Band minimum with Rashba spin–orbit coupling and a Zeeman term, in a rectangular lattice with plane group p2mg

A spin-½ particle in the infinite plane has H = p² + 0.8 p₁σy − 0.8 p₂σx + 0.2 σz + V, where p₁ and p₂ are the components of −i∇ along ∇x and across it (on the side of ∇y), and

V = 0.5 C₁ + 0.3 C₂
C₁ = cos y
C₂ = sin x sin 2y

The coordinates are the phases bᵢ·r of the cell's reciprocal basis, so ∇² = ∂x² + 2∂y², with energies in units of ħ²b₁²/2m. Reciprocal vectors G = (h, j) have integer entries, and |G|² = h² + 2j². Bound its least energy E₁ over all Bloch vectors.

Bounds are rounded outwards (lower ones down, upper ones up), and squared distances are rounded up. Percentages come from the printed numbers.

Term by term V ≥ −(0.5×1 + 0.3×1) = −0.8, and subdividing the cell proves V ≥ v = −0.694. First bound E₀, the least energy of p² + V, whose eigenfunction is positive and so fully symmetric.

function | t = p² | mean square
f₁ = 1 | 0 | 1
f₂ = cos y | 2 | 1/2
f₃ = sin x sin y | 3 | 1/4
f₄ = cos 2y | 8 | 1/2
f₅ = sin x sin 2y | 9 | 1/4
f₆ = sin x sin 3y | 19 | 1/4

C₁f₁ = f₂
C₂f₁ = f₅
Vf₁ = 0.5 f₂ + 0.3 f₅
C₁f₂ = (1/2) f₁ + (1/2) f₄
C₂f₂ = (1/2) f₃ + (1/2) f₆
Vf₂ = 0.25 f₁ + 0.15 f₃ + 0.25 f₄ + 0.15 f₆

Orthogonal to f₁ and f₂, p² + V ≥ t + v ≥ 3 − 0.694 = 2.306. So E = −0.064 is a lower bound if the Schur complement of p² + V − E on f₁ and f₂ is nonnegative. Each other function lowers that by at most the product of its couplings over t + v − E, which leaves [[a, b], [b, c]], with
a = 0.064 − 0.0225/8.37 ≥ 0.0613
c = 1.032 − 0.005625/2.37 − 0.03125/7.37 − 0.005625/18.37 ≥ 1.025
b = 0.25
As a > 0 and ac ≥ b², E₀ ≥ −0.064. From above, f₁ + u f₂ has energy (0.5 u + u²)/(1 + 0.5 u²), and u = −0.24 gives E₀ ≤ −0.060. More functions give −0.0635 ≤ E₀ ≤ −0.0634.

Without V the least energy is min [p² − √(0.64 p² + 0.04)] = −0.2225, so E₁ ≥ −0.917. Multiplying the minimizing spinor plane wave by that eigenfunction gives E₁ ≤ E₀ − 0.2225 ≤ −0.285. Completing squares, H = (p₁ + 0.4σy)² + (p₂ − 0.4σx)² − 0.32 + 0.2σz + V. A gauge field, even a matrix one, can't bring the kinetic energy below that of the spinor's modulus, so this diamagnetic inequality gives E₁ ≥ E₀ − 0.32 − 0.2 ≥ −0.584. Or give a share s of p² to the spin terms and the rest to V, and add the two parts' least energies. These rows include the best of s = 0.1, 0.2, …, 0.9:

s | spin part ≥ | lattice part ≥ | E₁ ≥
0.4 | −0.425 | −0.102 | −0.527
0.6 | −0.305 | −0.144 | −0.449
0.8 | −0.250 | −0.232 | −0.482

V's symmetries, with the spin turned to match and time reversed for each reflection, leave 1/4 of the zone, a quadrilateral with corners Γ = (0, 0), X = (1/2, 0), Y = (0, 1/2) and S = (1/2, 1/2). Keep 130 spinor waves, and use H ≥ p² − 0.8 |p| − 0.894 on the rest, with |p| ≥ |G| − max |k|, in a Schur complement at energy 0.8, to get a lower matrix. Cut the domain into cells, and let μ be the lower matrix's least eigenvalue at k, which is at most the lowest band there. For any point c, μ − |k − c|² is concave in k, so its least value at the corners bounds the whole cell. With rounded entries, eight triangles give E₁ ≥ −0.339:

corners | μ there | c | squared distance to c | least difference
Γ, (0, 1/4), (1/4, 1/4) | −0.284, −0.299, −0.296 | (0.12, 0.14) | 0.054, 0.039, 0.042 | −0.338
Γ, (1/4, 0), (1/8, 1/8) | −0.284, −0.303, −0.298 | (0.16, 0.04) | 0.029, 0.012, 0.016 | −0.315
(0, 1/4), Y, (1/4, 1/4) | −0.299, −0.246, −0.296 | (0.12, 0.32) | 0.025, 0.080, 0.027 | −0.326
(1/8, 1/8), (1/4, 0), (1/4, 1/4) | −0.298, −0.303, −0.296 | (0.25, 0.12) | 0.016, 0.029, 0.034 | −0.332
(1/4, 0), X, (1/4, 1/4) | −0.303, −0.277, −0.296 | (0.32, 0.12) | 0.034, 0.062, 0.039 | −0.339
(1/4, 1/4), Y, S | −0.296, −0.246, −0.170 | (0.17, 0.35) | 0.027, 0.074, 0.154 | −0.324
(1/4, 1/4), X, (1/2, 1/4) | −0.296, −0.277, −0.244 | (0.36, 0.14) | 0.037, 0.059, 0.044 | −0.336
(1/4, 1/4), (1/2, 1/4), S | −0.296, −0.244, −0.170 | (0.29, 0.29) | 0.005, 0.048, 0.133 | −0.303

Ritz's value at about (0.304, 0), found by the bisection below, gives E₁ ≤ −0.303665. The slack is the distance to the best upper bound, as a share of E₀ − E₁ ≈ 0.240. Now bisect the worst cell repeatedly, each half keeping its parent's bound if that is better. Here the corner values and distances aren't rounded.

method | E₁ ≥ | slack | time
diamagnetic | −0.584 | 117% | –
sharing, s = 0.6 | −0.449 | 61% | –
two triangles | −0.421 | 49% | 21 ms
eight triangles | −0.337 | 14% | 0.1 s
30 triangles | −0.3089 | 2.2% | 0.5 s
120 triangles | −0.30378 | 0.048% | 2.0 s
500 triangles | −0.303667 | 0.00083% | 8.6 s

So −0.303667 ≤ E₁ ≤ −0.303665. At Γ the band is at least −0.284, so the minimum isn't there. The spin terms gain between 1.07 and 1.08 times what they do without V. At other couplings:

spin–orbit terms times | E₀ − E₁ | without V | a near-best k
0.5 | [0.204, 0.205] | 0.200 | (0, 0)
1 | [0.240, 0.241] | 0.223 | (0.30, 0)
1.5 | [0.450, 0.451] | 0.388 | (0.34, 0.50)